Temple's bound by hand for the lowest S level of charges −1, −1, +2 with masses 3, 2, ∞

Particles 1, 2 and 3 have charges −1, −1, +2 and masses 3, 2, ∞, and move in continuous space. With ħ = 1,
H = p₁²/6 + p₂²/4 − 2/r₁ − 2/r₂ + 1/r₁₂,
where r₁ and r₂ are measured from particle 3.
The S sector has L = 0 and even parity. Its continuum starts at E∞ = −6, the 1s energy of the pair (1, 3). Enclose its lowest level E₁ with a single exponential, relative to the binding energy B = E∞ − E₁.

Bounds are rounded outwards (lower ones down, upper ones up). Gaps and the final percentages come from the printed numbers.

The next level. Removing the positive term 1/r₁₂ lowers the first levels to −10 (1s1s), −7 (1s2s) and −58/9 (1s3s). On 1s1s and 1s2s, r₁₂ has the matrix D ≈ [0.46300, −0.12416; −0.12416, 1.5251], and by Cauchy–Schwarz 1/r₁₂ is at least the operator that is D⁻¹ on them and 0 elsewhere (Bazley's projection). Adding D⁻¹ to their energies gives [−7.79197, 0.17976; 0.17976, −6.32967], with eigenvalues −7.8137 and −6.3079. 1s3s and the higher states stay put, so, rounding down, E₂ ≥ −6.445. With no level in between, (H − E₁)(H + 6.445) ≥ 0, which is Temple's E₁ ≥ ⟨H⟩ − σ²/(−6.445 − ⟨H⟩) for a state with ⟨H⟩ < −6.445 and variance σ².

An uncorrelated function. Take φ = exp(−6r₁ − r₂), with θᵢ the angle at particle i:
Hφ/φ = −6.25 − 1.5/r₂ + 1/r₁₂.
Here ⟨1/r₂⟩ = 1 and ⟨1/r₁₂⟩ = 330/343, so ⟨H⟩ ≈ −6.25000 − 1.50000 + 0.96210 = −6.7879. Also ⟨1/r₁₂²⟩ = 2664/1225 − (10368/42875) ln(6) ≈ 1.7414, ⟨1/r₂²⟩ = 2 and ⟨1/(r₂r₁₂)⟩ = 78/49. The covariances of 1/r₂ and 1/r₁₂ are
[1.0000, 0.62974; 0.62974, 0.81577].
Weighted by the coefficients in Hφ/φ, the diagonal gives 2.2500 + 0.8158 and the cross terms −1.8892, so σ² ≈ 1.1766. Subtracting 1.1766/0.3429 gives −10.22 ≤ E₁ ≤ −6.7879.

A correlated function. Take φ = exp(−6r₁ − 3.8r₂ + 0.75r₁₂):
Hφ/φ = −9.844375 − 0.1/r₂ + 0.375/r₁₂ + 1.5 cos θ₁ + 1.425 cos θ₂.
Here ⟨1/r₂⟩ ≈ 3.195, ⟨1/r₁₂⟩ ≈ 2.315, ⟨cos θ₁⟩ ≈ 0.5109 and ⟨cos θ₂⟩ ≈ 0.8067, so ⟨H⟩ ≈ −9.8444 − 0.3195 + 0.8681 + 0.7664 + 1.1495 = −7.3799, which rounds up to −7.379. The covariances of 1/r₂, 1/r₁₂, cos θ₁ and cos θ₂ are
[10.9, 2.55, 0.425, −0.461; 2.55, 3.68, −0.140, −0.221; 0.425, −0.140, 0.242, −0.0369; −0.461, −0.221, −0.0369, 0.0980].
Weighted by the coefficients in Hφ/φ, the diagonal gives 0.109 + 0.518 + 0.545 + 0.199 and the cross terms −0.739, so σ² ≈ 0.632. Subtracting 0.632/0.934 gives −8.056 ≤ E₁ ≤ −7.379.

For scale, a separate calculation with 91 Hylleraas terms gives −7.433601 ≤ E₁ ≤ −7.433536, whose upper end gives B ≈ 1.43. These are several choices of exp(−αr₁ − βr₂ + γr₁₂), some tuned on a coarse grid:
choice | α, β, γ | E₁ ≤ | σ² | E₁ ≥ | gap/B
hydrogenic | 6, 4, 0 | −7.024 | 6.38 | −18.1 | 7.7
tuned for ⟨H⟩ at γ = 0 | 5.6, 2.8, 0 | −7.331 | 4.16 | −12.03 | 3.3
tuned for Temple at γ = 0 | 6, 1, 0 | −6.7879 | 1.1766 | −10.22 | 2.4
tuned for ⟨H⟩ | 5.8, 3.4, 0.55 | −7.402 | 1.072 | −8.523 | 0.78
tuned for Temple | 6, 3.8, 0.75 | −7.379 | 0.632 | −8.056 | 0.47
exact cusps | 6, 4, 1.2 | −7.311 | 1.453 | −8.989 | 1.2

One more term, ψ = (1 + t f) exp(−6r₁ − 3.8r₂ + 0.75r₁₂), with t chosen for the lower bound:
f | t | E₁ ≤ | σ² | E₁ ≥ | gap/B
r₁₂² | −0.12 | −7.365 | 0.567 | −7.982 | 0.43
r₁r₂ cos θ₃ | 0.56 | −7.397 | 0.407 | −7.825 | 0.30
(r₁ − r₂)² | 0.087 | −7.388 | 0.5945 | −8.019 | 0.44
r₂² | 0.36 | −7.398 | 0.572 | −7.999 | 0.42
The table leaves out f = r₁₂, r₁r₂, r₁, r₂ and (r₁₂ − r₂), each of which removes under 3% of the lower bound's error. For f = r₁r₂ cos θ₃, in Lehmann's form, E₁ ≥ −6.445 + ‖(H + 6.445)ψ‖²/⟨ψ|H + 6.445|ψ⟩ ≈ −6.445 − (1.506 − 0.7159t + 0.5953t²)/(0.9348 + 0.03986t − 0.06678t²), which at t = 0.56 is at least −7.825.

Measured from −7.433536, that function's upper bound is 2.6% of B higher and its lower bound 27% lower, against 180% without repulsion. Bazley's small matrix itself gives E₁ ≥ −7.814, which is 27% lower, and so beats every Temple bound from these one- and two-term functions.